Casimir bounds for spins 1 and 5/2 on an octagonal bipyramid

Sites 1…8 have spin s = 1; sites 9, 10 have spin s = 5/2. H = Σ J Sᵢ·Sⱼ over 24 bonds:
J = 1 on 1–9, 1–10, 2–9, 2–10, 3–9, 3–10, 4–9, 4–10, 5–9, 5–10, 6–9, 6–10, 7–9, 7–10, 8–9, 8–10
J = −1 on 1–2, 1–8, 2–3, 3–4, 4–5, 5–6, 6–7, 7–8
Bound E₀, the lowest of its 236,196 energies, by splitting H into solvable pieces.

Bounds are rounded outwards (lower ones down, upper ones up). Gaps come from the printed bounds.

If H is a sum of pieces, E₀ is at least the sum of their lowest eigenvalues. S(A) sums the spins on the sites A, so S(A)² = Σ s(s+1) + 2Σ Sᵢ·Sⱼ. Two such spins of sizes a and b, coupled to c (written a ⊗ b → c), have S(A)·S(B) = [c(c+1) − a(a+1) − b(b+1)]/2. Images are under the 32 symmetries generated by (2 8)(3 7)(4 6), (9 10) and (1 2 3 4 5 6 7 8).

Minimizing each bond, E₀ ≥ −8×1×1 − 16×1×(5/2 + 1) = −64. That would need S₉·S(1…8) = −8×3.5 = −28, below its minimum −22.5.

A star is a site with some of its neighbours. A linear program shares the couplings among stars:
  S₉·S(1…8) ≥ −(5/2)×(8 + 1) = −22.5; likewise S₁₀·S(1…8)
  −S₁·S₂ ≥ −1×1 = −1; likewise S₁·S₈, S₂·S₃, S₃·S₄, S₄·S₅, S₅·S₆, S₆·S₇ and S₇·S₈
So E₀ ≥ −2×22.5 − 8×1 = −53.

Any state's mean energy bounds E₀ from above. A collinear state with 9, 10 down satisfies every bond and gives −16×2.5 − 8×1 = −48. In a coupled state Sᵢ acts as gᵢS(A) (projection theorem), with g = 1 at first. Joining A to B adds the energy K times the product S(A)·S(B), where K = Σ J gᵢgⱼ over the bonds between them:
  Align S(1…8) to 8: g = 1/8, inner bonds −8×1×1 = −8.
  Align S(9,10) to 5: g = 1/2.
  S(1…8) with S(9,10), 8 ⊗ 5 → 3: product (12 − 72 − 30)/2 = −45, K = 16×1×(1/8)×(1/2) = 1, energy −45.
So E₀ ≤ −8 − 45 = −53, with S = 3.

method | certified E₀ | relative gap to −53.000
24 bonds | ≥ −64.000 | 21%
+ 582 stars | ≥ −53.000 | 0
SDP, ⟨O†O⟩ ≥ 0 for O linear in the spins (6 moments, <0.1 s) | ≥ −82.933 | 56%
SDP, O quadratic (76 moments, 0.1 s) | ≥ −53.0001 | <0.001%
collinear | ≤ −48.000 | 9.4%
coupled | ≤ −53.000 | 0

The bounds meet: E₀ = −53 exactly, and the coupled state minimizes every piece of the last split at once.